A particle in a convex hexagon

The vertices are A(0, 0), B(7, 0), C(7, 2), D(6, 3), E(1, 3) and F(0, 2). Bound the lowest eigenvalue λ of the continuum −∇² with hard walls.

Bounds are rounded outwards (lower ones down, upper ones up), and mean energies are rounded up. Gaps and errors come from the printed bounds.

Each side has a linear function d that vanishes on it, and a point's distance from it is d/|∇d|.

side | function | length | value at (7/2, 3/2) | length/distance
AB | d₁ = y | 7 | 3/2 | 14/3
BC | d₂ = 7 − x | 2 | 7/2 | 4/7
CD | d₃ = 9 − x − y | √2 | 4 | 1/2
DE | d₄ = 3 − y | 5 | 3/2 | 10/3
EF | d₅ = x + 2 − y | √2 | 4 | 1/2
FA | d₆ = x | 2 | 7/2 | 4/7

The area is S = 20, the perimeter P = 18.828, and the last column adds up to Q = 10.143. As d₁ + d₄ = 3, the inradius is R ≤ 3/(1 + 1) ≤ 1.500. With j = 2.4048255… the first zero of J₀, the classical inequalities for convex regions give:

name | inequality | bound
Hersch | λ ≥ (π/2R)² | 1.096
Makai | λ ≥ (πP/4S)² | 0.5466
Faber–Krahn | λ ≥ πj²/S | 0.9084
Pólya–Szegő | λ ≤ j²Q/2S | 1.467
Pólya | λ ≤ (πP/2S)² | 2.187

Next, |∇ψ|² = (∂yψ)² + (∂xψ)². The longest chords in these directions are 3×(0, 1) (between E and (1, 0)) and 7×(1, 0) (between F and C). On a chord t×v, the squared derivative along v costs at least π²/t², so λ ≥ π²(1/9 + 1/49) ≥ 1.298.

Barta's bound is the infimum of −∇²φ/φ for a positive φ. With φ = d₁ d₂ d₄ d₆ that ratio is

2/(d₁d₄) + 2/(d₂d₆).

Exact Bernstein coefficients on 29 triangles show it to be at least 1.05. At (3.5, 1.5), where d = (1.5, 3.5, 4, 1.5, 4, 3.5), it is 1.052. This bound is below Hersch's.

Crouzeix–Raviart elements prove λ₂ ≥ 1.95, so Temple's bound is mean − variance/(1.95 − mean). The trial states are d₁d₂d₃d₄d₅d₆ times a polynomial. The mean energy and variance below belong to the polynomial that is best for Temple, and Rayleigh's upper bound has its own.

degree | terms | mean | variance | Temple | Rayleigh | gap/Rayleigh | time
0 | 1 | 1.662 | 2.48 | no bound | 1.662 | – | 8 ms
1 | 3 | 1.361 | 0.2637 | 0.913 | 1.350 | 32% | 9 ms
2 | 6 | 1.346 | 0.1796 | 1.048 | 1.335 | 21% | 10 ms
4 | 15 | 1.351 | 0.147 | 1.105 | 1.321 | 16% | 20 ms
6 | 28 | 1.341 | 0.113 | 1.155 | 1.317 | 12% | 30 ms
8 | 45 | 1.3324 | 0.0887 | 1.188 | 1.31566 | 9.7% | 50 ms

Lehmann–Goerisch with 576 quintic finite-element functions gives 1.314948 ≤ λ ≤ 1.314952. Measured from the latter, Temple's error at degree 8 is about 180 times Rayleigh's. At F, with 135.0°, ψ grows as r^1.33, but these polynomials as r².